A donor in a square quantum well in a strong magnetic field

A unit charge sits at the origin, and the electron is kept to −2 < z < 2 by hard walls, with no image forces. In effective atomic units the nonrelativistic electron has H = ½(p + A)² − 25 − 1/r, with A = 25(−y, x, 0), so B = 50, and the lowest Landau level is at 0. In the 3D continuum, enclose E, the second level with L_z = −2.

Bounds, including those on constants and percentages, are rounded outwards (lower ones down, upper ones up), as are the least and greatest depths. Gaps and percentages come from the printed numbers.

Binding is measured from the empty well's second level, (1/8)π² ≈ 1.233701.

The Landau level n costs 50n. Let Vₙ(z) be the attraction's element between levels 0 and n. A unit charge at the origin has V₀ = 5·[(3 − 4ζ² + 4ζ⁴)g + 6ζ − 4ζ³]/8, with ζ = 5·|z| and g = √π exp(ζ²) erfc ζ. That peaks at (3/8)√(25π) ≤ 3.33, where (Vₙ/V₀)² = 1/12, 3/128 and 5/512 for n = 1, 2, 3, and falls as 1/|z| − 0.06/|z|³. On n ≥ 1, a computed matrix norm gives 1/r ≤ 0.53n√B, so the attraction and E use at most 0.53/√50 + 1.2338/50 ≤ 0.1 of those levels' cost. Completing the square on them puts E between the second levels of the 1D wells V₀ and
  W = V₀ + Y/0.9,  Y = Σ Vₙχₙ over all n ≥ 1.
Freezing z gives χₙ = Vₙ/(50n), and Schur's test allows the smoothed χₙ = (50n + ½p_z²)⁻¹Vₙ, taken on the whole line. The table's Y is summed from unrounded Vₙ.
z | axial attraction | V₀ | V₁ | V₂ | frozen Y | smoothed Y
0 | ∞ | 3.32 | 0.959 | 0.51 | 0.022 | 0.018
0.075 | 13.3 | 3.19 | 0.849 | 0.42 | 0.017 | 0.015
0.15 | 6.67 | 2.89 | 0.646 | 0.27 | 0.0093 | 0.0090
0.3 | 3.33 | 2.26 | 0.331 | 0.096 | 0.0023 | 0.0026
0.6 | 1.67 | 1.45 | 0.0962 | 0.014 | 1.9e-4 | 2.2e-4
1.5 | 0.667 | 0.650 | 0.00928 | 3.1e-4 | 1.7e-6 | 1.8e-6

The nodes of u″ = −q²u, q² = 2(depth + ε), count the levels below ε. Take ε = 0.02 with the frozen W's greatest depth in each step, and ε = 0.23 with V₀'s least. Start from u(0) = 0, by symmetry, and carry q and u′/u unrounded.
z | greatest | q | final u′/u | least | q | final u′/u
0 to 0.25 | 3.35 | 2.60 | 3.42 | 2.45 | 2.32 | 3.54
0.25 to 0.37 | 2.47 | 2.23 | 1.98 | 2.02 | 2.12 | 2.08
0.37 to 0.47 | 2.03 | 2.02 | 1.30 | 1.73 | 1.98 | 1.39
0.47 to 0.57 | 1.74 | 1.88 | 0.835 | 1.5 | 1.86 | 0.914
0.57 to 0.67 | 1.52 | 1.75 | 0.483 | 1.32 | 1.76 | 0.550
0.67 to 0.77 | 1.34 | 1.65 | 0.199 | 1.18 | 1.68 | 0.252
0.77 to 0.89 | 1.19 | 1.56 | −0.0928 | 1.04 | 1.59 | −0.0552
0.89 to 1 | 1.06 | 1.47 | −0.336 | 0.944 | 1.53 | −0.318
1 to 1.2 | 0.947 | 1.39 | −0.787 | 0.8 | 1.44 | −0.794
1.2 to 1.4 | 0.804 | 1.28 | −1.34 | 0.691 | 1.36 | −1.40
1.4 to 2 | 0.694 | 1.19 | −107 | 0.492 | 1.20 | 107 (after a node)
With 0 and 1 nodes in z > 0, 0.02 ≤ E ≤ 0.23.

With fine steps, and χ₁ to χ_N smoothed and used in the trial f(z)(|0⟩ + Σχₙ|n⟩):
N | lower | upper | gap/binding | seconds
0 | 0.12791 | 0.12837 | 0.042% | 0.2
1 | 0.12788 | 0.12813 | 0.023% | 0.2
3 | 0.12788 | 0.12812 | 0.022% | 0.2
10 | 0.12788 | 0.12811 | 0.021% | 0.2
Relative gaps use the electron's binding energy at the best upper bound, 1.105591. The adiabatic approximation, which keeps V₀ alone, has its level between 0.12828 and 0.12837. So the fine steps account for a gap of at most 0.0082%, and that approximation misses between 0.015% and 0.042% of the binding.

The adiabatic state has ⟨V₀⟩ ≈ 1.15 and √⟨z²⟩ ≈ 0.990 (uncertified), and rms distance from the axis √(6/50) ≈ 0.346.

Varying B:
B | lower | upper
50 | 0.12788 | 0.12811
150 | 0.01473 | 0.01487
350 | −0.04177 | −0.04165
750 | −0.07488 | −0.07475
1500 | −0.09434 | −0.09422